An entropy bound for a polygonal well

(a) A particle in the plane has H = −∇² + N² (ħ²/2m = 1), where N = max[|−2x − 2y|, |−3y|, |2x + y|]. Enclose its lowest energy E₀.
(b) As in (a), with N = max[|−3y|, |3x + y|, |2x + 2y|].
(c) As in (a), with N = max[|−6x − y|, |−3y|].

Bounds are rounded outwards (lower ones down, upper ones up). Percentage gaps come from the rounded numbers as printed.

(a) Cut the polygon N ≤ 1 into triangles from the origin, which come in opposite pairs. Half of the polygon's sides are
  −2x − 2y = 1 from (−1/2, 0) to (−1/6, −1/3): area 1/12, |∇N|² = 8
  −3y = 1 from (−1/6, −1/3) to (2/3, −1/3): area 5/36, |∇N|² = 9
  2x + y = 1 from (2/3, −1/3) to (1/2, 0): area 1/12, |∇N|² = 5
So its area is A = 2(1/12 + 5/36 + 1/12) = 11/18, and |∇N|² has the mean μ = 2(2/3 + 5/4 + 5/12)/(11/18) = 84/11.

The logarithmic Sobolev inequality and Gibbs's principle give βE₀ ≥ 2 + ln(πβ/Z) for every β > 0, where Z = ∫exp(−βN²) = A/β. The best β makes the right side 2. The logarithmic Sobolev bound is E₀ ≥ 2√(π/A) = 2√(18π/11) = 6√22·√π/11 > 4.53.

A maximum exceeds an average, so N² ≥ (1/2)(−2x − 2y)² + (1/2)(−3y)² = 2x² + 4xy + 13y²/2. With that oscillator's matrix M, E₀ ≥ √(tr M + 2√det M) = √(17/2 + 2√9) = √58/2 > 3.80, which is worse.

The state exp(−aN²/2) has the energy μa + 1/a. The best width of the trial state gives E₀ ≤ 2√μ = 2√(84/11) = 4√231/11 < 5.53.

So 4.53 ≤ E₀ ≤ 5.53, a gap of 18% of the upper bound. A grid gives about 4.82 (uncertified).

(b) Half of the polygon's sides are
  −3y = 1 from (−1/6, −1/3) to (4/9, −1/3): area 11/108, |∇N|² = 9
  3x + y = 1 from (4/9, −1/3) to (1/4, 1/4): area 7/72, |∇N|² = 10
  2x + 2y = 1 from (1/4, 1/4) to (1/6, 1/3): area 1/48, |∇N|² = 8
So its area is A = 2(11/108 + 7/72 + 1/48) = 95/216, and |∇N|² has the mean μ = 2(11/12 + 35/36 + 1/6)/(95/216) = 888/95.

The logarithmic Sobolev bound is E₀ ≥ 2√(π/A) = 2√(216π/95) = 12√570·√π/95 > 5.34.

A maximum exceeds an average, so N² ≥ (1/2)(−3y)² + (1/2)(3x + y)² = 9x²/2 + 3xy + 5y². With that oscillator's matrix M, E₀ ≥ √(tr M + 2√det M) = √(19/2 + 2√(81/4)) = √74/2 > 4.30, which is worse.

The best width of the trial state gives E₀ ≤ 2√μ = 2√(888/95) = 4√21090/95 < 6.12.

So 5.34 ≤ E₀ ≤ 6.12, a gap of 13% of the upper bound. A grid gives about 5.49 (uncertified).

(c) Half of the polygon's sides are
  −6x − y = 1 from (−2/9, 1/3) to (−1/9, −1/3): area 1/18, |∇N|² = 37
  −3y = 1 from (−1/9, −1/3) to (2/9, −1/3): area 1/18, |∇N|² = 9
So its area is A = 2(1/18 + 1/18) = 2/9, and |∇N|² has the mean μ = 2(37/18 + 1/2)/(2/9) = 23.

The logarithmic Sobolev bound is E₀ ≥ 2√(π/A) = 2√(9π/2) = 3√2·√π > 7.51.

A maximum exceeds an average, so N² ≥ (3/4)(−6x − y)² + (1/4)(−3y)² = 27x² + 9xy + 3y². With that oscillator's matrix M, E₀ ≥ √(tr M + 2√det M) = √(30 + 2√(243/4)) = √(30 + 9√3) > 6.75, which is worse.

The best width of the trial state gives E₀ ≤ 2√μ = 2√23 < 9.60.

So 7.51 ≤ E₀ ≤ 9.60, a gap of 22% of the upper bound. A grid gives about 8.24 (uncertified).